Bottom of the lowest band, from local energies, in a body-centred cubic lattice with space group Im3̄m

A particle in the infinite continuum has H = −∇² + V, where

V = 2 C₁ − C₂
C₁ = cos 2x cos y cos z + cyclic
C₂ = cos(2x + 2y) + cos(2x − 2y) + cyclic

Lengths are in units of a/2π and energies of (2πħ/a)²/2m, for a cube of side a. Reciprocal vectors G = (h, j, l) have integer entries with h + j + l even, and |G|² = h² + j² + l². Bound the least energy E₀, which is measured from V's mean. “+ cyclic” adds the two images, under x → y → z → x, of all the terms before it in its sum.

Bounds are rounded outwards (lower ones down, upper ones up). Percentages come from the printed numbers.

Term by term V ≥ −(2×3 + 1×6) = −12, and subdividing the cell proves V ≥ v = −8.01. To improve on E₀ ≥ −8.01, write H = (∇ + ∇S)†·(∇ + ∇S) + ε, with S real and periodic. Here ε = V + ∇²S − |∇S|² is the local energy of exp(−S). The first term is nonnegative and annihilates exp(−S), so min ε ≤ E₀ ≤ max ε (Barta).

Build S from C₁ and C₂. Each symmetrized wave C below has −∇²C = tC, so its coefficient in ∇Cᵢ·∇Cⱼ is that in CᵢCⱼ times (tᵢ + tⱼ − t)/2.

wave | t | size at most
C₁ | 6 | 3
C₂ | 8 | 6
C₃ = cos(x + y) + cos(x − y) + cyclic | 2 | 6
C₄ = cos 2x + cos 2y + cos 2z | 4 | 3
C₅ = cos 3x cos y + cos 3x cos z + cyclic | 10 | 6
C₆ = cos 3x cos 2y cos z + cos 3x cos y cos 2z + cyclic | 14 | 6
C₇ = cos 4x + cos 4y + cos 4z | 16 | 3
C₈ = cos 4x cos y cos z + cyclic | 18 | 3
C₉ = cos(3x + 3y) + cos(3x − 3y) + cyclic | 18 | 6
C₁₀ = cos 4x cos 2y + cos 4x cos 2z + cyclic | 20 | 6
C₁₁ = cos 3x cos 3y cos 2z + cyclic | 22 | 3
C₁₂ = cos 4x cos 2y cos 2z + cyclic | 24 | 3
C₁₃ = cos 4x cos 3y cos z + cos 4x cos y cos 3z + cyclic | 26 | 6
C₁₄ = cos(4x + 4y) + cos(4x − 4y) + cyclic | 32 | 6

C₁² = 3/8 + (1/8) C₃ + (1/4) C₄ + (1/4) C₁ + (1/16) C₂ + (1/4) C₅ + (1/4) C₆ + (1/8) C₇ + (1/8) C₉ + (1/8) C₁₀ + (1/4) C₁₁ + (1/8) C₁₂, so |∇C₁|² = 9/4 + (5/8) C₃ + C₄ + (3/4) C₁ + (1/8) C₂ + (1/4) C₅ − (1/4) C₆ − (1/4) C₇ − (3/8) C₉ − (1/2) C₁₀ − (5/4) C₁₁ − (3/4) C₁₂
C₁C₂ = (1/2) C₃ + (1/2) C₁ + (1/2) C₅ + (1/2) C₆ + C₈ + (1/2) C₁₁ + (1/2) C₁₃, so ∇C₁·∇C₂ = 3 C₃ + 2 C₁ + C₅ − 2 C₈ − 2 C₁₁ − 3 C₁₃
C₂² = 3 + 2 C₂ + 2 C₇ + 4 C₁₂ + (1/2) C₁₄, so |∇C₂|² = 24 + 8 C₂ − 16 C₁₂ − 4 C₁₄

For S = s₁C₁ + s₂C₂, ε has mean −2.25 s₁² − 24 s₂², and its terms include C₁ times 2 − 6 s₁ − 0.75 s₁² − 4 s₁s₂ and C₂ times −1 − 8 s₂ − 0.125 s₁² − 8 s₂².

The coefficients 1/3 and −0.125 would make ∇²S cancel V. Tuned for a term-by-term estimate, S = 0.33 C₁ − 0.059 C₂ gives
ε = −0.328569 + 0.016205 C₁ − 0.5694605 C₂ + 0.0487575 C₃ − 0.1089 C₄ + 0.011715 C₅ + 0.027225 C₆ + 0.027225 C₇ − 0.07788 C₈ + 0.0408375 C₉ + 0.05445 C₁₀ + 0.058245 C₁₁ + 0.137371 C₁₂ − 0.11682 C₁₃ + 0.013924 C₁₄.
The waves add up to at most 6.5767 in size, so E₀ ≥ −6.906.

Tuned for the true minimum, S = 0.2 C₁ − 0.13 C₂ gives
ε = −0.4956 + 0.874 C₁ − 0.1002 C₂ + 0.131 C₃ − 0.04 C₄ + 0.042 C₅ + 0.01 C₆ + 0.01 C₇ − 0.104 C₈ + 0.015 C₉ + 0.02 C₁₀ − 0.054 C₁₁ + 0.3004 C₁₂ − 0.156 C₁₃ + 0.0676 C₁₄.
Subdivision proves −2.043 ≤ ε ≤ 2.65 everywhere.

Since min ε is concave in S, it can be maximized numerically, and then proved by subdivision. The listed waves join S in order of their terms' sizes in the last ε above. The shortfall is measured from the upper end of −0.861 ≤ E₀ ≤ −0.860, which Ritz's method and a Schur complement give in 805 fully symmetric functions (the ground state is positive, so it has that symmetry).

waves in S | rounded coefficients of C₁, C₂ | E₀ ≥ | relative shortfall | time
C₁ and C₂ | 0.20, −0.12 | −2.026 | 136% | 0.6 s
+ C₁₂, C₁₃ | 0.22, −0.14 | −1.527 | 78% | 0.5 s
+ C₃, C₈, C₁₄ | 0.31, −0.13 | −1.292 | 50% | 0.6 s
+ C₄, C₅, C₆, C₇, C₉, C₁₀, C₁₁ | 0.27, −0.14 | −1.103 | 28% | 0.8 s

Add one wave to C₁ and C₂ and optimize again, for six of the twelve others. C₃ with a rounded coefficient of 0.14 gives E₀ ≥ −1.869 (removing 13% of the shortfall), C₅ with 0.029 gives −1.905 (10%), C₈ with −0.011 gives −1.995 (2.7%), C₁₂ with 0.024 gives −1.595 (37%), C₁₃ with −0.0079 gives −1.827 (17%) and C₁₄ with 0.0046 gives −1.882 (12%).

Second-order perturbation theory gives −2²×(3/8)/6 − 1²×3/8 ≈ −0.6250, which is provably too high, by about 27% of |E₀|.